The octupole polarizability of a well with a hard wall, in two dimensions

One particle moves in the 2D continuum with H = −½∇² + V and V = 12r²/(1 − r²)² − 6/(1 − r²) for r < 1, with a hard wall at r = 1. The positive function ψ = (1 − r²)³ solves Hψ = Eψ with E = 0, and so is the ground state. For W = r³ cos 3φ, bound α = 2⟨Wψ|(H − E)⁻¹|Wψ⟩/⟨ψ|ψ⟩ from both sides, using only averages in ψ. Bounds are rounded outwards. Widths are taken from the printed bounds; other table entries, intermediate steps and diagnostics use unrounded values.

As an exception, percentages come from the printed numbers.

The density ψ² has ⟨r⁴⟩ = 1/36, ⟨r⁶⟩ = 1/120 and ⟨r⁸⟩ = 1/330. With u = rψ′/ψ, ⟨u²r⁴⟩ = 2/5, ⟨u²r⁶⟩ = 1/5 and ⟨u²r⁸⟩ = 6/55, and by parts ⟨2urᵏ⟩ = −(k + 2)⟨rᵏ⟩. The angular factor Y = cos 3φ has mean square 1/2, and −r²∇²Y = 9Y.

For a trial response Fψ, the energy above E is ½⟨|∇F|²⟩, so Hylleraas's principle reads α ≥ ⟨4FW − |∇F|²⟩. With F = f(r)Y this is (1/2)⟨4fr³ − f′² − 9f²/r²⟩. The best multiple of r³ gives Kirkwood's α ≥ (1/2)×(1/60)²/(1/2) = 1/3600 ≈ 0.0002777. Adding r⁵ gives the matrix [1/2, 1/5; 1/5, 17/165] and source v = (1/60, 1/165), so f = 5r³/114 − r⁵/38 and α ≥ (1/2)×(43/75240) = 43/150480 ≈ 0.00028575.

From above, take any flow J that carries the induced charge, −∇·(ψ²J) = 2ψ²W. Then ⟨4FW − |∇F|²⟩ = ⟨|J|² − |J − ∇F|²⟩, so α ≤ ⟨|J|²⟩ (Thomson's principle), with no need for a gap. For J = aY r̂ + br∇Y, any a(r) fixes 9b = 2r⁴ + ra′ + (1 + 2u)a, and α ≤ (1/2)⟨a² + 9b²⟩. A purely angular flow gives α ≤ (2/9)⟨r⁸⟩ = 1/1485 ≈ 0.0006735. For a = cr², the bound is (1/18)[2/165 − 2×(1/12)c + Bc²], with B = 4×(2/5) − 18×(1/36) = 11/10. At c = 5/66 it is α ≤ 23/71280 ≈ 0.0003227. Two terms have B = [11/10, 7/15; 7/15, 13/55] and the source 5v, so a = 5r²/38 − 5r⁴/38 and α ≤ 43/150480 ≈ 0.00028576.

With n terms on each side (powers 3, 5, 7, 9, … in f, and one lower in a):
n | ms | α ≥ | α ≤ | width/α
1 | 0.7 | 0.000277 | 0.000323 | 16%
2 | 2 | 43/150480 | 43/150480 | 0

The bounds meet, so J = ∇F and α is exact. Kirkwood's value, 1/3600, is 2.8% too low. Read backwards with the last row, Unsöld's α ≤ 2⟨W²⟩/Δ limits the gap Δ from E to this channel's spectrum to at most 29.17.